Solvable potentials from below for a well between two plateaus

(a) A particle on the line has H = −d²/dx² + V with V = 20 tanh⁴x + tanh³x (ħ²/2m = 1). E₀ < E₁ < … are its levels. Bound the first levels from below, each by its own solvable potential, and enclose the spacing E₁ − E₀.
(b) As in (a), with V = 20 tanh⁴x + 4 tanh³x.

Bounds are rounded outwards (lower ones down, upper ones up). Percentages and bounds on E₁ − E₀ come from the rounded numbers as printed.

(a) Put t = tanh x ∈ (−1, 1), so that t′ = 1 − t² and V = 20t⁴ + t³, which tends to 19 on the left and 21 on the right.

By the min–max principle, V ≥ V₀ + C everywhere puts each level at least C above the matching level of V₀. The best V₀ can differ for each n.

Level n = 0. The Rosen–Morse potential V₀ = 6t² has levels eₙ = 6 − (2 − n)² while 2 − n > 0, and a continuum from 6. Since
  V − V₀ + 3/5 = 20t⁴ + t³ − 6t² + 3/5 = 20(t² + t/40 − 1/6)² + (157/240)(t + 20/157)² + 239/7065 ≥ 0
min–max gives E₀ ≥ 2 − 3/5 = 7/5.

Level n = 1. The Rosen–Morse potential V₀ = 63t²/4 + 7t/20 has levels eₙ = 63/4 − (7/2 − n)² − (49/1600)/(7/2 − n)² while 7/2 − n > √70/20, and a continuum from 77/5. Since
  V − V₀ + 13/4 = 20t⁴ + t³ − 63t²/4 − 7t/20 + 13/4 = 20(t² + t/40 − 2/5)² + (19/80)(t + 2/19)² + 9/190 ≥ 0
min–max gives E₁ ≥ 94951/10000 − 13/4 = 62451/10000.

Level n = 2. The Rosen–Morse potential V₀ = 20t² + 2t/5 has levels eₙ = 20 − (4 − n)² − (1/25)/(4 − n)² while 4 − n > √5/5, and a continuum from 98/5. Since
  V − V₀ + 41/8 = 20t⁴ + t³ − 20t² − 2t/5 + 41/8 = 20(t² + t/40 − 1/2)² + (t + 1)(9/80 − t/80) + 1/80 ≥ 0
min–max gives E₂ ≥ 1599/100 − 41/8 = 2173/200.

Upper bounds. The eigenvalues of H on any two-dimensional subspace, its Ritz values, lie above E₀ and E₁ in turn. Take φ = (sech x)^(8/3) and the orthogonal χ = tφ. Matrix elements are taken as (g, Hh) = ∫(g′h′ + Vgh). Averaging over the normalized φ², (n + 16/3)⟨tⁿ⁺¹⟩ = n⟨tⁿ⁻¹⟩, so ⟨t⟩ = 0, ⟨t²⟩ = 3/19, ⟨t³⟩ = 0, ⟨t⁴⟩ = 27/475, ⟨t⁵⟩ = 0 and ⟨t⁶⟩ = 81/2945. Then
  (φ, Hφ) = ⟨20t⁴ + t³ + 64t²/9⟩ = 108/95 + 64/57 = 644/285
  (φ, Hχ) = ⟨20t⁵ + t⁴ + 88t³/9 − 8t/3⟩ = 27/475
  (χ, Hχ) = ⟨20t⁶ + t⁵ + 121t⁴/9 − 22t²/3 + 1⟩ = 324/589 + 363/475 − 22/19 + 1 = 17028/14725
  ‖χ‖² = ⟨t²⟩ = 3/19
The Ritz values solve (E − 644/285)(E − 5676/775) = 243/11875, so E₀ ≤ 211676/44175 − √((111856/44175)² + 243/11875) < 2.26 and E₁ ≤ 211676/44175 + √((111856/44175)² + 243/11875) < 7.33.

So 1.40 ≤ E₀ ≤ 2.26 and 6.24 ≤ E₁ ≤ 7.33, which gives 3.98 ≤ E₁ − E₀ ≤ 5.93. Numerically (not certified) the levels are 2.209, 7.265 and 12.424, so the lower bounds 1.40, 6.24 and 10.86 miss by 16%, 20% and 31% of the first spacing.

(b) Put t = tanh x ∈ (−1, 1), so that t′ = 1 − t² and V = 20t⁴ + 4t³, which tends to 16 on the left and 24 on the right.

Level n = 0. The Rosen–Morse potential V₀ = 70t²/9 + 7t/9 has levels eₙ = 70/9 − (7/3 − n)² − (49/324)/(7/3 − n)² while 7/3 − n > √14/6, and a continuum from 7. Since
  V − V₀ + 29/36 = 20t⁴ + 4t³ − 70t²/9 − 7t/9 + 29/36 = (t + 1/2)²[20(t − 2/5)² + 1/45] ≥ 0
min–max gives E₀ ≥ 83/36 − 29/36 = 3/2.

Level n = 1. The Rosen–Morse potential V₀ = 63t²/4 + 7t/4 has levels eₙ = 63/4 − (7/2 − n)² − (49/64)/(7/2 − n)² while 7/2 − n > √14/4, and a continuum from 14. Since
  V − V₀ + 53/16 = 20t⁴ + 4t³ − 63t²/4 − 7t/4 + 53/16 = 20(t² + t/10 − 2/5)² + (1/20)(t − 3/2)² ≥ 0
min–max gives E₁ ≥ 3751/400 − 53/16 = 1213/200.

Level n = 2. The Rosen–Morse potential V₀ = 20t² + 2t has levels eₙ = 20 − (4 − n)² − 1/(4 − n)² while 4 − n > 1, and a continuum from 18. Since
  V − V₀ + 26/5 = 20t⁴ + 4t³ − 20t² − 2t + 26/5 = 20(t² + t/10 − 1/2)² + (1/5)(t + 1)(1 − t) ≥ 0
min–max gives E₂ ≥ 63/4 − 26/5 = 211/20.

Upper bounds. Take φ = e^(−x/3) (sech x)^(8/3) and the orthogonal χ = (t + 1/8)φ. Averaging over the normalized φ², (n + 16/3)⟨tⁿ⁺¹⟩ = n⟨tⁿ⁻¹⟩ − (2/3)⟨tⁿ⟩, so ⟨t⟩ = −1/8, ⟨t²⟩ = 13/76, ⟨t³⟩ = −83/1672, ⟨t⁴⟩ = 137/2090, ⟨t⁵⟩ = −217/8360 and ⟨t⁶⟩ = 4327/129580. Then
  (φ, Hφ) = ⟨20t⁴ + 4t³ + 64t²/9 + 16t/9 + 1/9⟩ = 274/209 − 83/418 + 208/171 − 2/9 + 1/9 = 927/418
  (φ, Hχ) = ⟨20t⁵ + 13t⁴/2 + 185t³/18 + 3t² − 7t/3 − 23/72⟩ = −217/418 + 1781/4180 − 15355/30096 + 39/76 + 7/24 − 23/72 = −1971/16720
  (χ, Hχ) = ⟨20t⁶ + 9t⁵ + 2125t⁴/144 + 713t³/144 − 79t²/12 − 23t/18 + 529/576⟩ = 4327/6479 − 1953/8360 + 58225/60192 − 59179/240768 − 1027/912 + 23/144 + 529/576 = 4593537/4146560
  ‖χ‖² = ⟨t² + t/4 + 1/64⟩ = 13/76 − 1/32 + 1/64 = 189/1216
The Ritz values solve (E − 927/418)(E − 170131/23870) = 143883/1609300, so E₀ ≤ 1059571/226765 − √((1113347/453530)² + 143883/1609300) < 2.20 and E₁ ≤ 1059571/226765 + √((1113347/453530)² + 143883/1609300) < 7.15.

So 1.50 ≤ E₀ ≤ 2.20 and 6.06 ≤ E₁ ≤ 7.15, which gives 3.86 ≤ E₁ − E₀ ≤ 5.65. Numerically (not certified) the levels are 2.155, 7.098 and 12.039, so the lower bounds 1.50, 6.06 and 10.55 miss by 13%, 21% and 30% of the first spacing.